Extended Bose–Hubbard model on the zincblende lattice at filling 1

Each site of the infinite zincblende lattice (the diamond net, with A and B sites alternating) holds any number of bosons, n = b†b. An A site (1/2 of all) has 4 neighbours, and a B site has 4 neighbours.
H = −Σ_⟨ij⟩ K_ij + (3/2) Σ_⟨ij⟩ n_i n_j + Σ u_i, with K_ij = b_i†b_j + h.c. and u = 8n(n − 1), to which B sites add 12n.
Bound e, the lowest energy per site at mean density ⟨n⟩ = 1.

Bounds and percentage ranges are rounded outwards (lower ends down, upper ends up). Gaps and other percentages come from the printed numbers.

Anderson's bound writes H as a sum of overlapping cluster Hamiltonians h, each at least its lowest level. A chemical potential handles the density: replacing u by v = u − 12n shifts e by −12. Each h conserves N = Σ n, so small N can be diagonalized (levels at or near the minimum are rounded down, to certified floors). For the tail of large N, h is bounded by a sum of one-site floors, since ±K_ij ≤ n_i + n_j, and n_i n_j ≥ 0.
A bond, from A to B, has h = −K₁₂ + (3/2)n₁n₂ + ¼v₁ + ¼v₂. On |0, 2⟩, |1, 1⟩, |2, 0⟩ it is [4, −√2, 0; −√2, −3/2, −√2; 0, −√2, −2]. For N = 0…3 the lowest levels are 0, −3.303, −3.3057, −0.705. For whole n the floor is 2n² − 6n ≥ 3n − 10 on A and 2n² − 3n ≥ 3n − 4 on B, so h ≥ 3N − 14, which is at least −2 from N = 4 on. So e ≥ 12 + 2 × (−3.3057) ≥ 5.388.

For the star of bonds around an A site, let h be 0.08u − 1.5n at the centre, plus the mean of 0.04u − 0.82n − 0.24K + 0.36n n_centre over its 4 neighbours. For N = 0…6 the lowest levels are 0, −1.51, −1.815, −1.8298, −1.81, −1.761, −1.674, and none is below −1.536 from there to N = 14. For whole n the floor is 0.64n² − 2.38n ≥ 0.2n − 2.6 on the centre and 0.08n² − 0.225n ≥ 0.2n − 0.555 on each of 4 tips, so h ≥ 0.2N − 4.82, which is at least −1.82 from N = 15 on.
For the star of bonds around a B site, let h be 0.96u − 16.87n at the centre, plus the mean of 0.92u − 16.19n − 3.76K + 5.64n n_centre over its 4 neighbours. For N = 0…9 the lowest levels are 0, −6.688, −10.735, −14.348, −17.61, −19.512, −20.0972, −20.075, −19.54, −17.566, and none is below −14.526 from there to N = 13. For whole n the floor is 7.68n² − 16.79n ≥ 6n − 15.11 on the centre and 1.84n² − 6.8275n ≥ 6n − 21.9225 on each of 4 tips, so h ≥ 6N − 102.8, which is at least −18.8 from N = 14 on.
The stars add up to H with u replaced by u − 17.69n, so e ≥ 17.69 + 1/2 × (−1.8298) + 1/2 × (−20.0972) ≥ 6.726.

Trial states bound e from above. The best Gutzwiller product of one-site states that was found has probabilities P(0), P(1), … ≈ 0.006, 0.435, 0.534, 0.025, <0.001, … with |⟨b⟩| = 0.94 on A, and 0.597, 0.384, 0.019, <0.001, … with |⟨b⟩| = 0.60 on B. From its unrounded amplitudes, on-site energy 7.56355, neighbours' interaction 1.99811 and hopping −2.25757 give e ≤ 7.305. Products of clusters of 2 sites, holding 1/4 of the bonds, give 7.241. Those of 4 sites, holding 3/8 of the bonds, give 7.208.

In the table, a cluster's bonds first have equal weights within a class, each with its share of its ends. Then each u, n, K_ij and n_i n_j gets its own weight. The chemical potential is optimized for every entry. Sectors up to the listed N are certified one by one, on symmetric states, which hold the lowest level by Perron–Frobenius. A double star is a bond and every bond that touches it. An asterisk means that the tail's floor is reached, so a higher N could do better. Gaps from the reweighted bounds to 7.208 are relative to T = 2.28, the size of the hopping energy in the cluster product.
clusters | sites | N ≤ | states in the largest sector | e ≥ (equal) | e ≥ (reweighted) | gap | seconds
bonds | 2 | 24 | 25 | 5.388 | 5.388 | 80% | 0.1
stars | 5, 5 | 16 | 359 | 6.699 | 6.739 | 21% | 2
hexagons | 6 | 15 | 2706 | 6.508 | 6.508 | 31% | 0.6
double stars | 8 | 24 | 143468 | 6.764 | 6.835* | 16% | 150

For the double stars, leaving the weights of n, of u or of the bonds unoptimized gives 6.828, 6.809 or 6.771. With all weights free, also making equivalent sites agree on every P(n) up to n = 4 gives 6.836. Thus 6.836 ≤ e ≤ 7.208, and the Gutzwiller bound is too high by 4.2% to 21% of T.

With the hopping scaled by s, using reweighted stars:
s | e ≥ | Gutzwiller e ≤ | its largest |⟨b⟩|
1/4 | 7.959 | 8.001 | 0
1/2 | 7.796 | 8.001 | 0
3/4 | 7.339 | 7.818 | 0.86
5/4 | 6.063 | 6.708 | 0.97
3/2 | 5.339 | 6.062 | 0.99
2 | 3.786 | 4.658 | 1.02
As e is concave in s, the true hopping energy at s = 1 is at least (3.786 − 7.208)/1 = −3.422 and at most (7.208 − 7.796)/0.5 = −1.176.